Handy–Bessis bounds for the potential −2/r − 5r − 0.25r² + r³ (four dimensions, ℓ = 0)

A particle in four dimensions has H = ½p² + V(r), with V = −2/r − 5r − 0.25r² + r³ and ħ = m = 1. Its angular momentum is ℓ = 0. Bound the lowest level of this sector, E₀.

Bounds, including derived ones, are rounded outwards (lower ones down, upper ones up). Widths and widening factors come from the printed numbers.

The reduced radial function u obeys −0.5u″ + Uu = Eu, with U = 0.375r⁻² − 2r⁻¹ − 5r − 0.25r² + r³, and vanishes at the origin like r^(3/2). The lowest state has no node, so μₜ = ∫rᵗ Gu dr, with G = r^(3/2), are the moments of a positive measure. For a test function Gh, (H − E)Gh = GR with
  R = −0.5h″ − 1.5r⁻¹h′ + (r³ − 0.25r² − 5r − 2r⁻¹ − E)h.
At E = E₀, ∫GRu dr = 0. Taking h = rᵗ gives
  μₜ₊₃ − 0.25μₜ₊₂ − 5μₜ₊₁ − Eμₜ − 2μₜ₋₁ − 0.5t(t + 2)μₜ₋₂ = 0
With μ₀ = 1, in terms of E, μ₁, μ₋₁ and μ₂,
  μ₃ = E + 5μ₁ + 2μ₋₁ + 0.25μ₂
  μ₄ = (32 + 4E + 20μ₁ + 16Eμ₁ + 32μ₋₁ + 81μ₂)/16
  μ₅ = (288 + 324E + 1748μ₁ + 16Eμ₁ + 672μ₋₁ + 161μ₂ + 64Eμ₂)/64
  μ₆ = (2848 + 644E + 256E² + 5268μ₁ + 2576Eμ₁ + 3232μ₋₁ + 512Eμ₋₁ + 7153μ₂ + 128Eμ₂)/256

Their Hankel matrix must be positive, also when weighted by r⁻¹. For instance,
  μ₁μ₃ − μ₂² = Eμ₁ + 5μ₁² + 0.25μ₁μ₂ + 2μ₁μ₋₁ − μ₂² ≥ 0
  μ₂μ₄ − μ₃² = −E² − 10Eμ₁ + 2μ₂ − 0.25Eμ₂ − 4Eμ₋₁ − 25μ₁² − 1.25μ₁μ₂ + Eμ₁μ₂ − 20μ₁μ₋₁ + 5μ₂² + μ₂μ₋₁ − 4μ₋₁² ≥ 0
Where that fails, some h has R > 0, which the integral above forbids at E₀. At E = −5.5,
  h = r⁵ + 2000r⁴ − 12000r³ + 28000r² − 35700r + 26500
  h′ = 5r⁴ + 8000r³ − 36000r² + 56000r − 35700
  h″ = 20r³ + 24000r² − 72000r + 56000
  R = r⁸ + 1999.75r⁷ − 12505r⁶ + 21005.5r⁵ + 28298r⁴ − 174592.5r³ + 325875r² − 294850r + 105150 + 550r⁻¹
R is positive for r > 0, with minimum 110 at r ≈ 1.17. As h > 0 too, the local energy E + R/h exceeds E, and E₀ > −5.5 (Barta).
At E = −3,
  h = r³ − 10r² + 33r − 35
  h′ = 3r² − 20r + 33
  h″ = 6r − 20
  R = r⁶ − 10.25r⁵ + 30.5r⁴ + 9.75r³ − 188.25r² + 286.5r − 131 + 20.5r⁻¹
R is positive for r > 0, with minimum 0.81 at r ≈ 2.13. Here h changes sign at r ≈ 2.25. Kept only where h < 0, so that hR < 0, the test function is a trial state of energy below E, so E₀ < −3.
The table has the best bounds found as more moments are used, each with an exactly checked h. Diagonalization guides the search for E. The interval's width is relative to the first excitation energy in this sector, E₁ − E₀ ≈ 2.93.

moments up to | matrix size | E₀ | width | seconds
r⁴ | 3 | none | — | 0.03
r⁶ | 4 | [−9.1, −3.4] | 1.9 | 0.05
r⁸ | 5 | [−5.5, −4.50] | 0.34 | 0.04
r¹⁰ | 6 | [−4.794, −4.63] | 0.056 | 0.05
r¹² | 7 | [−4.776, −4.731] | 0.015 | 0.06
r¹⁴ | 8 | [−4.7500, −4.7416] | 0.0029 | 0.07
r¹⁶ | 9 | [−4.7474, −4.7455] | 6.5×10⁻⁴ | 0.08
r²⁰ | 11 | [−4.746499, −4.74639] | 3.7×10⁻⁵ | 0.1
r²⁴ | 13 | [−4.7464779, −4.7464732] | 1.6×10⁻⁶ | 0.2
r²⁸ | 15 | [−4.74647706, −4.74647688] | 6.1×10⁻⁸ | 0.3

With moments up to r¹⁰: leaving out the matrix weighted by r⁻¹ widens the interval to [−4.796, −1.8], by a factor of 18. Any positive factor may multiply both the measure and the test function, which changes the recursion. With moments up to r¹⁰, and factors scaled to the diagonalized state's size:

factor | E₀ | width
exp(−0.7r) | [−4.792, −4.65] | 0.048
exp(−2r) | [−4.83, −4.705] | 0.043
exp(−4r) | [−4.87, −4.67] | 0.068
exp(−0.2r²) | [−4.775, −4.709] | 0.023
exp(−0.6r²) | [−4.767, −4.7445] | 0.0077
exp(−1.5r²) | [−4.95, −4.66] | 0.099

With the factor exp(−0.6r²),
  R = −0.5h″ + (1.2r − 1.5r⁻¹)h′ + (r³ − 0.97r² − 5r + 2.4 − 2r⁻¹ − E)h
  μₜ₊₃ − 0.97μₜ₊₂ − 5μₜ₊₁ + [1.2(t + 2) − E]μₜ − 2μₜ₋₁ − 0.5t(t + 2)μₜ₋₂ = 0
At E = −4.78,
  h = r⁷ + 500r⁶ − 3400r⁵ + 9700r⁴ − 18000r³ + 23200r² − 15000r + 10900
  h′ = 7r⁶ + 3000r⁵ − 17000r⁴ + 38800r³ − 54000r² + 46400r − 15000
  h″ = 42r⁵ + 15000r⁴ − 68000r³ + 116400r² − 108000r + 46400
  R = r¹⁰ + 499.03r⁹ − 3890r⁸ + 10513.58r⁷ − 3221r⁶ − 53683.5r⁵ + 163502r⁴ − 244490r³ + 206283r² − 91600r + 15462 + 700r⁻¹
R is positive for r > 0, with minimum 45 at r ≈ 1.34. Also h > 0, so E₀ > −4.78.
At E = −4.67,
  h = r³ − 3.1r² + 2.5r − 3
  h′ = 3r² − 6.2r + 2.5
  h″ = 6r − 6.2
  R = r⁶ − 4.07r⁵ + 0.507r⁴ + 20.745r³ − 40.947r² + 34.375r − 13.81 + 2.25r⁻¹
R is positive for r > 0, with minimum 0.033 at r ≈ 1.89. Here h changes sign at r ≈ 2.58, so E₀ < −4.67.

moments up to | E₀ with this factor | width | seconds
r⁴ | ≤ −3.3 | — | 0.02
r⁶ | [−6.5, −4.69] | 0.62 | 0.03
r⁸ | [−4.83, −4.700] | 0.044 | 0.04
r¹⁰ | [−4.767, −4.7445] | 0.0077 | 0.05
r¹² | [−4.7485, −4.7455] | 0.0010 | 0.06
r¹⁴ | [−4.74665, −4.74636] | 9.9×10⁻⁵ | 0.08
r¹⁶ | [−4.746522, −4.746460] | 2.1×10⁻⁵ | 0.09
r²⁰ | [−4.7464779, −4.74647679] | 3.8×10⁻⁷ | 0.1
r²⁴ | [−4.74647702, −4.74647699] | 1.0×10⁻⁸ | 0.2

Perturbation theory about the Coulomb potential −3/r, whose lowest state is r^(3/2) exp(−2r), multiplies that state by 1 + h₁ + h₂ + …, with
  h₁ = (128r + 165r² − 40r³ − 24r⁴)/192
  h₂ = (6292685r² + 6469400r³ + 1743700r⁴ − 2167872r⁵ − 374080r⁶ + 360960r⁷ + 80640r⁸)/10321920
Its partial sums, of the terms as rounded, compare with the best bounds on E₀ as follows.

order | energy term | sum | (sum − nearer bound)/(E₁ − E₀)
0 and 1 | −197/48 ≈ −4.104 | −4.104 | 0.22
2 | ≈ −1.772 | −5.876 | −0.39
3 | ≈ 24.783 | 18.907 | 8.1
4 | ≈ −1086.422 | −1067.515 | −360

Let E* be the lowest level for ℓ = 1. With test functions r^(5/2) exp(−0.6r²) h,
  R = −0.5h″ + (1.2r − 2.5r⁻¹)h′ + (r³ − 0.97r² − 5r + 3.6 − 2r⁻¹ − E)h
  μₜ₊₃ − 0.97μₜ₊₂ − 5μₜ₊₁ + [1.2(t + 3) − E]μₜ − 2μₜ₋₁ − 0.5t(t + 4)μₜ₋₂ = 0
  μ₃ = −3.6 + E + 5μ₁ + 2μ₋₁ + 0.97μ₂
  μ₄ = (−14920 + 9700E + 500μ₁ + 10000Eμ₁ + 44400μ₋₁ + 59409μ₂)/10000
  μ₅ = (−13447240 + 5940900E + 27048500μ₁ + 970000Eμ₁ + 14306800μ₋₁ + 4612673μ₂ + 1000000Eμ₂)/1000000
At E = −3.61,
  h = r⁵ − 30r³ + 80r² − 66.8r + 61.2
  h′ = 5r⁴ − 90r² + 160r − 66.8
  h″ = 20r³ − 180r + 160
  R = r⁸ − 0.97r⁷ − 35r⁶ + 122.31r⁵ + 3.6r⁴ − 620.804r³ + 1103.436r² − 712.788r + 94.852 + 44.6r⁻¹
R is positive for r > 0, with minimum 0.037 at r ≈ 1.64. Also h > 0, so E* > −3.61.
At E = −3.4,
  h = r³ − 6r − 2.4
  h′ = 3r² − 6
  h″ = 6r
  R = r⁶ − 0.97r⁵ − 11r⁴ + 14.02r³ + 30.328r² − 47.7r − 4.8 + 19.8r⁻¹
R is positive for r > 0, with minimum 0.11 at r ≈ 1.17. Here h changes sign at r ≈ 2.63, so E* < −3.4.
Moments up to r²⁴ put E* in [−3.58072011, −3.58072009], and E* − E₀ in [1.16575688, 1.16575693].